BH₂⁶⁺ as a scalene triangle: a two-sided bound from Temple's inequality, with the next level bounded by Sturmians

An electron moves around these fixed nuclei, with positions (x, y, z) in bohr:
  1: charge 5 at (0, 0, 0)
  2: charge 1 at (0.16, −0.31, 0)
  3: charge 1 at (0.41, −0.05, 0)
E is the ground-state energy. In atomic units, without the constant repulsion between the nuclei, H = −∇²/2 + V, where V is the sum over the nuclei of −(charge)/(distance from the nucleus). Write Δ for ∇².
A variational calculation with many Gaussians gives E ≈ −17.669 (computed). It guides the search, but the proof does not rely on it. The task is to bound E from both sides, without a basis set. Proved bounds are rounded outwards at each step, and the window comes from the printed bounds.

Let E₁ be the next level among states that are even in z, as the lowest one is. On these states (H − E)(H − E₁) ≥ 0, as no level lies between. For a trial state with mean ⟨H⟩ < E₁ and variance σ² = ⟨H²⟩ − ⟨H⟩², that gives
  ⟨H⟩ − σ²/(E₁ − ⟨H⟩) ≤ E ≤ ⟨H⟩ (Temple's inequality).
E₁ may be replaced by a proved lower bound that is still above ⟨H⟩, but not by a variational estimate, which is too high. So first bound E₁ from below.

Let T = (k² − ∇²)/2. By the Birman–Schwinger principle, H has as many levels below −k²/2 as −kT⁻¹V has eigenvalues above k. For one nucleus of charge Z, that operator's eigenvalues are Z/n, and its eigenfunctions are the Sturmians of shell n, which are hydrogen-like orbitals that all have the exponent k. Keep the shells n ≤ N on each nucleus, and raise its other eigenvalues to Z/(N + 1). In the inner product ⟨f|T|g⟩, that gives
  −kT⁻¹V ≤ C + F,
where the number C is the sum of Z/(N + 1) over the nuclei, and F is the sum of Z(1/n − 1/(N + 1)) times the projection on each shell that is kept. F has finite rank, so its eigenvalues are those of a small matrix of the Sturmians' overlaps. These are polynomials times exponentials, such as (1 + kR) exp(−kR) for two 1s Sturmians a distance R apart. If C plus F's second largest eigenvalue on these states is at most k, then E₁ ≥ −k²/2. Each step tries one more shell on each group of nuclei, up to N = 3, and keeps the best if it gains enough. Here are the smallest such k, rounded up, as shells are added, where N is listed for the groups of nuclei {1}, {2} and {3}:
  N | size of the matrix | C | k | F's two largest eigenvalues | −k²/2, rounded down
  1, 1, 1 | 3 | 3.500 | 3.92 | 2.879, 0.419 | −7.7
One more step, not shown, raises the bound by less than 5% of its distance from the computed E, so it is not kept. At k = 3.92, the condition was verified in interval arithmetic, which proves E₁ ≥ −7.7.

Terms that are alike share a coefficient, and are written as sums:
  Σ is over all the nuclei
  Σ_A is over nucleus 1
  Σ_B is over nucleus 2
  Σ_C is over nucleus 3
  Σ_K is over the pair (1, 2), 0.35 apart
  Σ_L is over the pair (2, 3), 0.36 apart
  Σ_M is over the pair (1, 3), 0.41 apart
Inside a sum, a is the electron's distance from the first nucleus and b from the second. So |∇a| = 1 and Δa = 2/a, and c = ∇a·∇b is the cosine of the angle between the directions to the two nuclei. Also r² = x² + y² + z².

Now take ψ = P, with P a combination of Slater-like functions, so that Hψ = VP − ΔP/2. The variance is the mean square of Hψ/ψ − ⟨H⟩, the deviation of the local energy. The tables of regions show where that is large, but do not steer the search. Each round scans a fixed list of functions, with exponents and constants sized from the variational calculation, skipping any that are nearly combinations of those in use. Of the candidates that do not raise ⟨H⟩ too far, it keeps the one that gives the least σ². The others shown are sampled afterwards, favouring a low σ² or ⟨H⟩ but leaving out near-ties with the one kept. These rounds are only computed, and the last state is then treated rigorously.

Using the computed E, draw an exponent at random near 0.9√(−2E), and round it. Start with equal orbitals on all the nuclei, P = Σ(exp(−5.1a)).
Then ⟨H⟩ ≈ −14.3 and σ² ≈ 140. Temple's correction is about 140/6.6 ≈ 21.

Round 1. The variance comes from these regions:
  region | probability | share of σ² | mean deviation there
  within 0.1 of nucleus 1 | 3% | 11% | −22
  within 0.1 of nucleus 2 | 3% | 32% | 29
  within 0.1 of nucleus 3 | 2% | 36% | 33
  in between | 84% | 21% | −1
  over 0.5 from every nucleus | 8% | under 0.5% | −0.7
Some of the candidates have these Laplacians:
  f = Σ_K(exp(−4.08a − 1.02b)), Δf = Σ_K((−8.16/a − 2.04/b + 1.0404(17 + 8c)) exp(−4.08a − 1.02b)).
  f = y exp(−10√(0.05 + r²)), Δf = (100r²y/(0.05 + r²) + 10r²y/((0.05 + r²)√(0.05 + r²)) − 50y/√(0.05 + r²)) exp(−10√(0.05 + r²)).
  f = Σ_L((a − b) exp(−5.1a)), Δf = Σ_L((2/a − 10.2(a − b)/a − 2/b + 10.2(c − 1) + 26.01(a − b)) exp(−5.1a)).
  f = Σ_K(exp(−5.1a)/(1 + b)), Δf = Σ_K((−10.2/(a(1 + b)) + 26.01/(1 + b) − 2/(b(1 + b)²) + 10.2c/(1 + b)² + 2/(1 + b)³) exp(−5.1a)).
  f = Σ_K(exp(−7.5a − 7.5b)), Δf = Σ_K((−15/a − 15/b + 112.5(1 + c)) exp(−7.5a − 7.5b)).
  f = Σ_C(exp(−5.1a)/(0.3 + a)), Δf = Σ_C((−10.2/(a(0.3 + a)) + 26.01/(0.3 + a) − 2/(a(0.3 + a)²) + 10.2/(0.3 + a)² + 2/(0.3 + a)³) exp(−5.1a)).
With the coefficients that minimize σ² for each of the 90 candidates, the results include:
  function | its coefficient | ⟨H⟩ | σ²
  Σ_K(exp(−4.08a − 1.02b)) | 58 | −17.37 | 15.6
  y exp(−10√(0.05 + r²)) | −15 | −14.03 | 140
  Σ_L((a − b) exp(−5.1a)) | 1.3 | −14.40 | 110
  Σ_K(exp(−5.1a)/(1 + b)) | 34 | −17.62 | 2.55
  Σ_K(exp(−7.5a − 7.5b)) | −1.5 | −14.19 | 141
  Σ_C(exp(−5.1a)/(0.3 + a)) | −0.17 | −14.95 | 102
Keep Σ_K(exp(−5.1a)/(1 + b)). Rounded, P = Σ(exp(−5.1a)) + 30 Σ_K(exp(−5.1a)/(1 + b)).
Then ⟨H⟩ ≈ −17.62 and σ² ≈ 2.6. Temple's correction is about 2.6/9.9 ≈ 0.26.

Round 2. The variance comes from these regions:
  region | probability | share of σ² | mean deviation there
  within 0.1 of nucleus 1 | 9% | 14% | 1.0
  within 0.1 of nucleus 2 | 1% | 27% | 6
  within 0.1 of nucleus 3 | under 0.5% | 2% | −1.1
  in between | 85% | 57% | −0.2
  over 0.5 from every nucleus | 5% | under 0.5% | 0.27
Some of the candidates have these Laplacians:
  f = Σ_K((b − a) exp(−5.1b)), Δf = Σ_K((−2/a + 2/b − 10.2(b − a)/b + 10.2(c − 1) + 26.01(b − a)) exp(−5.1b)).
  f = Σ_L(a exp(−5.1b)), Δf = Σ_L((2/a − 10.2a/b + 26.01a − 10.2c) exp(−5.1b)).
  f = Σ_L(exp(−5.1b)/(0.3 + a)), Δf = Σ_L((−10.2/(b(0.3 + a)) + 26.01/(0.3 + a) − 2/(a(0.3 + a)²) + 10.2c/(0.3 + a)² + 2/(0.3 + a)³) exp(−5.1b)).
  f = Σ_M((a² − b²) exp(−15a)), Δf = Σ_M((−90a + 30b²/a + 225a² − 225b² + 60bc) exp(−15a)).
  f = Σ_K(exp(−5.1a)/(0.3 + b)), Δf = Σ_K((−10.2/(a(0.3 + b)) + 26.01/(0.3 + b) − 2/(b(0.3 + b)²) + 10.2c/(0.3 + b)² + 2/(0.3 + b)³) exp(−5.1a)).
  f = Σ_M(exp(−5.1a)/(1 + b)), Δf = Σ_M((−10.2/(a(1 + b)) + 26.01/(1 + b) − 2/(b(1 + b)²) + 10.2c/(1 + b)² + 2/(1 + b)³) exp(−5.1a)).
With the coefficients that minimize σ² for each of the 89 candidates, the results include:
  function | its coefficient | ⟨H⟩ | σ²
  Σ_K((b − a) exp(−5.1b)) | 1.3 | −17.631 | 2.12
  Σ_L(a exp(−5.1b)) | 1.5 | −17.628 | 2.42
  Σ_L(exp(−5.1b)/(0.3 + a)) | 0.83 | −17.625 | 2.39
  Σ_M((a² − b²) exp(−15a)) | 0.88 | −17.621 | 2.52
  Σ_K(exp(−5.1a)/(0.3 + b)) | −3.5 | −17.649 | 0.840
  Σ_M(exp(−5.1a)/(1 + b)) | 19 | −17.659 | 0.820
Keep Σ_M(exp(−5.1a)/(1 + b)). Rounded, P = Σ(exp(−5.1a)) + 20 Σ_K(exp(−5.1a)/(1 + b)) + 20 Σ_M(exp(−5.1a)/(1 + b)).
Then ⟨H⟩ ≈ −17.659 and σ² ≈ 0.82. Temple's correction is about 0.82/10 ≈ 0.082.

Round 3. The variance comes from these regions:
  region | probability | share of σ² | mean deviation there
  within 0.1 of nucleus 1 | 9% | 37% | 1.1
  within 0.1 of nucleus 2 | 1% | 3% | 0.3
  within 0.1 of nucleus 3 | 1% | 9% | 2.0
  in between | 84% | 50% | −0.2
  over 0.5 from every nucleus | 5% | 1% | 0.29
Some of the candidates have these Laplacians:
  f = Σ_A(a exp(−10a)), Δf = Σ_A((2/a − 40 + 100a) exp(−10a)).
  f = Σ_L(a² exp(−5.1b)), Δf = Σ_L((6 − 10.2a²/b + 26.01a² − 20.4ac) exp(−5.1b)).
  f = Σ_A(a² exp(−15a)), Δf = Σ_A((6 − 90a + 225a²) exp(−15a)).
  f = Σ_M(exp(−7.5a − 7.5b)), Δf = Σ_M((−15/a − 15/b + 112.5(1 + c)) exp(−7.5a − 7.5b)).
With the coefficients that minimize σ² for each of the 88 candidates, the results include:
  function | its coefficient | ⟨H⟩ | σ²
  Σ_A(a exp(−10a)) | 2.6 | −17.659 | 0.747
  Σ_K(exp(−7.5a − 7.5b)) | −6.6 | −17.664 | 0.429
  Σ_L(a² exp(−5.1b)) | −0.90 | −17.659 | 0.798
  Σ_A(a² exp(−15a)) | 41 | −17.659 | 0.741
  Σ_M(exp(−7.5a − 7.5b)) | −9.7 | −17.663 | 0.397
Keep Σ_M(exp(−7.5a − 7.5b)). Rounded, P = Σ(exp(−5.1a)) + 10 Σ_K(exp(−5.1a)/(1 + b)) + 20 Σ_M(exp(−5.1a)/(1 + b)) − 9.7 Σ_M(exp(−7.5a − 7.5b)).
Then ⟨H⟩ ≈ −17.662 and σ² ≈ 0.41. Temple's correction is about 0.41/10 ≈ 0.041.

Round 4. The variance comes from these regions:
  region | probability | share of σ² | mean deviation there
  within 0.1 of nucleus 1 | 8% | 16% | 0.5
  within 0.1 of nucleus 2 | 1% | 10% | 0.5
  within 0.1 of nucleus 3 | 1% | 13% | 0.5
  in between | 84% | 57% | −0.1
  over 0.5 from every nucleus | 6% | 4% | 0.4
Some of the candidates have these Laplacians:
  f = Σ_L((a − b)² exp(−2.55a − 2.55b)), Δf = Σ_L((4(a − b)/a − 5.1(a − b)²/a − 4(a − b)/b − 5.1(a − b)²/b + 4(1 − c) + 13.005(1 + c)(a − b)²) exp(−2.55a − 2.55b)).
  f = Σ_C(a exp(−5.1a)), Δf = Σ_C((2/a − 20.4 + 26.01a) exp(−5.1a)).
  f = Σ_A(a exp(−5.1a)), Δf = Σ_A((2/a − 20.4 + 26.01a) exp(−5.1a)).
  f = Σ_L(exp(−5.1a)/(1 + b)), Δf = Σ_L((−10.2/(a(1 + b)) + 26.01/(1 + b) − 2/(b(1 + b)²) + 10.2c/(1 + b)² + 2/(1 + b)³) exp(−5.1a)).
With the coefficients that minimize σ² for each of the 87 candidates, the results include:
  function | its coefficient | ⟨H⟩ | σ²
  Σ_K(exp(−7.5a − 7.5b)) | −4.0 | −17.666 | 0.274
  Σ_L((a − b)² exp(−2.55a − 2.55b)) | −4.1 | −17.663 | 0.300
  Σ_K(exp(−5.1a)/(0.3 + b)) | −1.3 | −17.664 | 0.324
  Σ_C(a exp(−5.1a)) | no gain (meaning under about 1%)
  Σ_A(a exp(−5.1a)) | 1.1 | −17.663 | 0.362
  Σ_L(exp(−5.1a)/(1 + b)) | no gain
Keep Σ_K(exp(−7.5a − 7.5b)). Rounded, P = Σ(exp(−5.1a)) + 16 Σ_K(exp(−5.1a)/(1 + b)) + 15 Σ_M(exp(−5.1a)/(1 + b)) − 6 Σ_M(exp(−7.5a − 7.5b)) − 4 Σ_K(exp(−7.5a − 7.5b)).
Then ⟨H⟩ ≈ −17.666 and σ² ≈ 0.28. Temple's correction is about 0.28/10 ≈ 0.028.

Round 5. The variance comes from these regions:
  region | probability | share of σ² | mean deviation there
  within 0.1 of nucleus 1 | 8% | 20% | 0.4
  within 0.1 of nucleus 2 | 1% | 8% | −0.6
  within 0.1 of nucleus 3 | 1% | 15% | 0.7
  in between | 84% | 52% | −0.07
  over 0.5 from every nucleus | 6% | 5% | 0.4
Some of the candidates have these Laplacians:
  f = x exp(−5.1√(0.2 + r²))/(0.2 + r²), Δf = (−25.5x/((0.2 + r²)√(0.2 + r²)) − 10x/(0.2 + r²)² + 26.01r²x/(0.2 + r²)² + 25.5r²x/((0.2 + r²)²√(0.2 + r²)) + 8r²x/(0.2 + r²)³) exp(−5.1√(0.2 + r²)).
  f = Σ_L(exp(−5.1a − 2.55b)), Δf = Σ_L((−10.2/a − 5.1/b + 6.5025(5 + 4c)) exp(−5.1a − 2.55b)).
  f = Σ_C(a² exp(−15a)), Δf = Σ_C((6 − 90a + 225a²) exp(−15a)).
  f = Σ_L((b² − a²) exp(−15b)), Δf = Σ_L((30a²/b − 90b − 225a² + 60ac + 225b²) exp(−15b)).
  f = Σ_M(a² exp(−5.1b)), Δf = Σ_M((6 − 10.2a²/b + 26.01a² − 20.4ac) exp(−5.1b)).
  f = y exp(−5.1√(0.05 + r²))/(0.05 + r²), Δf = (−25.5y/((0.05 + r²)√(0.05 + r²)) − 10y/(0.05 + r²)² + 26.01r²y/(0.05 + r²)² + 25.5r²y/((0.05 + r²)²√(0.05 + r²)) + 8r²y/(0.05 + r²)³) exp(−5.1√(0.05 + r²)).
With the coefficients that minimize σ² for each of the 86 candidates, the results include:
  function | its coefficient | ⟨H⟩ | σ²
  x exp(−5.1√(0.2 + r²))/(0.2 + r²) | no gain
  Σ_L(exp(−5.1a − 2.55b)) | 1.1 | −17.667 | 0.224
  Σ_C(a² exp(−15a)) | 13 | −17.666 | 0.264
  Σ_L((b² − a²) exp(−15b)) | 0.95 | −17.666 | 0.236
  Σ_M(a² exp(−5.1b)) | −1.1 | −17.667 | 0.205
  y exp(−5.1√(0.05 + r²))/(0.05 + r²) | 0.19 | −17.666 | 0.254
Keep Σ_M(a² exp(−5.1b)). Rounded, P = Σ(exp(−5.1a)) + 14 Σ_K(exp(−5.1a)/(1 + b)) + 13 Σ_M(exp(−5.1a)/(1 + b)) − 6 Σ_M(exp(−7.5a − 7.5b)) − 4 Σ_K(exp(−7.5a − 7.5b)) − Σ_M(a² exp(−5.1b)).
Then ⟨H⟩ ≈ −17.667 and σ² ≈ 0.21. Temple's correction is about 0.21/10 ≈ 0.021.

Round 6. The variance comes from these regions:
  region | probability | share of σ² | mean deviation there
  within 0.1 of nucleus 1 | 8% | 18% | 0.2
  within 0.1 of nucleus 2 | 1% | 15% | within ±0.05
  within 0.1 of nucleus 3 | 1% | 9% | 0.2
  in between | 85% | 52% | −0.04
  over 0.5 from every nucleus | 5% | 6% | 0.24
Some of the candidates have these Laplacians:
  f = Σ_M(exp(−5.1a − 2.55b)), Δf = Σ_M((−10.2/a − 5.1/b + 6.5025(5 + 4c)) exp(−5.1a − 2.55b)).
  f = Σ_B(exp(−15a)), Δf = Σ_B((225 − 30/a) exp(−15a)).
  f = x exp(−10√(0.05 + r²)), Δf = (100r²x/(0.05 + r²) + 10r²x/((0.05 + r²)√(0.05 + r²)) − 50x/√(0.05 + r²)) exp(−10√(0.05 + r²)).
  f = y exp(−5.1√(0.2 + r²))/(0.2 + r²), Δf = (−25.5y/((0.2 + r²)√(0.2 + r²)) − 10y/(0.2 + r²)² + 26.01r²y/(0.2 + r²)² + 25.5r²y/((0.2 + r²)²√(0.2 + r²)) + 8r²y/(0.2 + r²)³) exp(−5.1√(0.2 + r²)).
  f = Σ_M((b² − a²) exp(−10b)), Δf = Σ_M((20a²/b − 60b − 100a² + 40ac + 100b²) exp(−10b)).
With the coefficients that minimize σ² for each of the 85 candidates, the results include:
  function | its coefficient | ⟨H⟩ | σ²
  Σ_M(exp(−5.1a − 2.55b)) | −2.0 | −17.6658 | 0.191
  Σ_B(exp(−15a)) | −0.061 | −17.6665 | 0.198
  x exp(−10√(0.05 + r²)) | −9.1 | −17.6662 | 0.181
  y exp(−5.1√(0.2 + r²))/(0.2 + r²) | no gain
  Σ_M((b² − a²) exp(−10b)) | 0.71 | −17.6671 | 0.186
  Σ_L((a − b)² exp(−2.55a − 2.55b)) | −2.7 | −17.6670 | 0.164
Keep Σ_L((a − b)² exp(−2.55a − 2.55b)). Rounded, P = Σ(exp(−5.1a)) + 12 Σ_K(exp(−5.1a)/(1 + b)) + 11 Σ_M(exp(−5.1a)/(1 + b)) − 4 Σ_M(exp(−7.5a − 7.5b)) − 3 Σ_K(exp(−7.5a − 7.5b)) − 0.8 Σ_M(a² exp(−5.1b)) − 3 Σ_L((a − b)² exp(−2.55a − 2.55b)).
Then ⟨H⟩ ≈ −17.667 and σ² ≈ 0.17. Temple's correction is about 0.17/10 ≈ 0.017.
One more round still finds a gain, but only six rounds were planned, so stop here.

For the last state kept, integration with interval arithmetic on boxes, with separate bounds at the nuclei and far away, gives −17.6683 ≤ ⟨H⟩ ≤ −17.6655 and σ² ≤ 0.169. Temple's correction is at most 0.169/9.96 ≤ 0.0170, which proves −17.6853 ≤ E ≤ −17.6655, a window of 0.020.